Moment hierarchy for the transverse-field Ising ferromagnet on a 1/4-depleted simple cubic lattice, J = (−1, −0.6, −0.8, −1), h = 4

Spins 1/2 with Pauli matrices X, Y, Z sit on an infinite simple cubic lattice with 1/4 of its sites removed. Its 3D cell has three sites (A1, A2, B), and A1(1,0,0) is A1 shifted by (1,0,0) cells. Each cell's seven bonds form four symmetry classes:
class 1, J₁ = −1: A1–A1(1,0,0), A2–A2(1,0,0) (making chains)
class 2, J₂ = −0.6: B–B(1,0,0) (making chains)
class 3, J₃ = −0.8: A1–A2, A1–A2(0,−1,0) (making chains)
class 4, J₄ = −1: A1–B(0,0,1), A2–B (making three-site paths)
H = Σ J ZᵢZⱼ − h Σ Xᵢ counts each bond once, with h = 4. Bound the ground-state energy per site, e.

Bounds and proved ranges are rounded outwards (lower ends down, upper ends up). Gaps and percentages come from the printed numbers.

Let z₁, z₂, z₃, z₄ be the means of ⟨ZZ⟩ over each class and x(A), x(B) those of ⟨X⟩ over each letter's sites. Then e = −(2/3)z₁ − 0.2 z₂ − (8/15)z₃ − (2/3)z₄ − (8/3)x(A) − (4/3)x(B). A site's X term anticommutes with its half of its bonds, of norm 2.3 at an A site and 1.6 at a B site. Their squares add, so e ≥ −(2/3)√(4² + 2.3²) − (1/3)√(4² + 1.6²) ≥ −4.5122.

Any state bounds e from above. These repeat a unit along the given cell vectors, perhaps with commuting or disjoint gates on top, so that interval arithmetic can evaluate them on the infinite lattice.
optimized unit | repeated by | e ≤
three unentangled spins | (1,0,0) (0,1,0) (0,0,1) | −4.0068
three spins with 7 commuting gates exp(−iθSᶻSᶻ), one a bond, in local axes | (1,0,0) (0,1,0) (0,0,1) | −4.1132
one 15-site cluster | (2,1,1) (2,0,−1) (1,−1,0) | −4.0835
one 15-site cluster joined by three 4-site and one 3-site gate | (3,1,0) (1,0,1) (1,−1,−1) | −4.1077

The matrix ⟨P†Q⟩ over any list of operators is positive semidefinite in every state. A ground state averaged over symmetries keeps its energy, so entries can be equated under translations and 8 point operations, and many vanish or coincide by spin symmetries and time reversal. Optimizing over the remaining entries, or moments, is a semidefinite program, whose dual certificate is verified in interval arithmetic. Lists are centred on A1 and B, with 1 included, and reach is the sum of an operator's sites' distances from the centre, in bonds. For example, with A1, A1(1,0,0), A2, B(0,0,1) as sites 0 to 3, the matrix's real part includes
P \ Q | Z₀ | Z₁ | Z₂ | Z₃ | iY₀
Z₀ | 1 | z₁ | z₃ | z₄ | x(A)
Z₁ | z₁ | 1 | ⟨Z₁Z₂⟩ | ⟨Z₁Z₃⟩ | 0
Z₂ | z₃ | ⟨Z₁Z₂⟩ | 1 | ⟨Z₂Z₃⟩ | 0
Z₃ | z₄ | ⟨Z₁Z₃⟩ | ⟨Z₂Z₃⟩ | 1 | 0
iY₀ | x(A) | 0 | 0 | 0 | 1

rung | operators added (how many at each centre) | moments | e ≥ | relative gap to −4.1132 | seconds
1 | X, Y, Z to reach 1 (18+15); H's own bond strings to reach 1 (5+4) | 47 | −4.2044 | 2.2% | <0.1
2 | X, Y, Z to reach 3 (135+111); H's own bond strings to reach 5 (66+52) | 740 | −4.1327 | 0.47% | 0.9
3 | other Pauli strings on bonds to reach 1 (40+32) | 1326 | −4.1286 | 0.37% | 2
4 | X, Y, Z to reach 5 (477+423); H's own bond strings to reach 7 (146+122) | 3952 | −4.1268 | 0.33% | 48

Starting from rung 3's −4.1286, each group of operators is either dropped or extended by one shell, and the extensions' gains were used to choose rung 4:
operators | e ≥ if dropped | next reach (how many) | moments | e ≥ if extended
X, Y, Z | −4.1853 | 4 (270+231) | 2104 | −4.1271
H's own bond strings | −4.1286 | 7 (146+122) | 1970 | −4.1286
other Pauli strings on bonds | −4.1327 | 3 (192+144) | 2704 | −4.1278
Dropping X, Y, Z costs most, 0.0567 or 368% of that rung's gap. Of the extensions that were run, that of X, Y, Z gains most, 0.0015 or 9.7% of that rung's gap.

Rung 4 raises the −4.5122 found by hand to −4.1268, with a separate certificate that isn't printed. So −4.1268 ≤ e ≤ −4.1132, which is 0.1064 to 0.1200 below the unentangled state's −4.0068. Quantum Monte Carlo on 1296 sites at temperature 1/10 gives an uncertified −4.1255 ± 0.0012. Minimizing and maximizing a mean under rung 3 and e ≤ −4.1132 bounds it too.
symmetry-averaged mean | rung 4, uncertified | best trial state | proved range
z₁ | 0.151 | 0.116 | 0.070 to 0.275
z₂ | 0.095 | 0.071 | −0.015 to 0.224
z₃ | 0.125 | 0.092 | not run
z₄ | 0.143 | 0.118 | not run
x(A) | 0.956 | 0.970 | not run
x(B) | 0.972 | 0.981 | 0.919 to 0.994
ZZ on A1–B (2 steps) | 0.031 | not run | −0.031 to 0.145
ZZ on A1–A2(1,0,0) (2 steps) | 0.056 | not run | −0.013 to 0.195
ZZ on A1–B(1,0,0) (3 steps) | 0.019 | not run | −0.034 to 0.134
ZZ on A1–A1(0,0,1) (3 steps) | 0.014 | not run | not run
ZZ on A1–A2(0,−1,−1) (4 steps) | 0.010 | not run | not run

At other values of h, rung 3 and a state with commuting gates, its repeating unit and angles chosen afresh for each row, give these bounds, beside some of the rung's uncertified means:
h | e ≥ | e ≤ | relative gap | x(A) | x(B) | ZZ on A1–B
1 | −2.1924 | −2.1915 | 0.041% | 0.22 | 0.31 | 0.93
2 | −2.5787 | −2.5694 | 0.36% | 0.48 | 0.61 | 0.69
3 | −3.2337 | −3.2089 | 0.77% | 0.76 | 0.85 | 0.32
5 | −5.0984 | −5.0917 | 0.13% | 0.97 | 0.98 | 0.02
6 | −6.0807 | −6.0770 | 0.061% | 0.98 | 0.99 | 0.01
8 | −8.0597 | −8.0581 | 0.020% | 0.99 | 0.99 | 0.01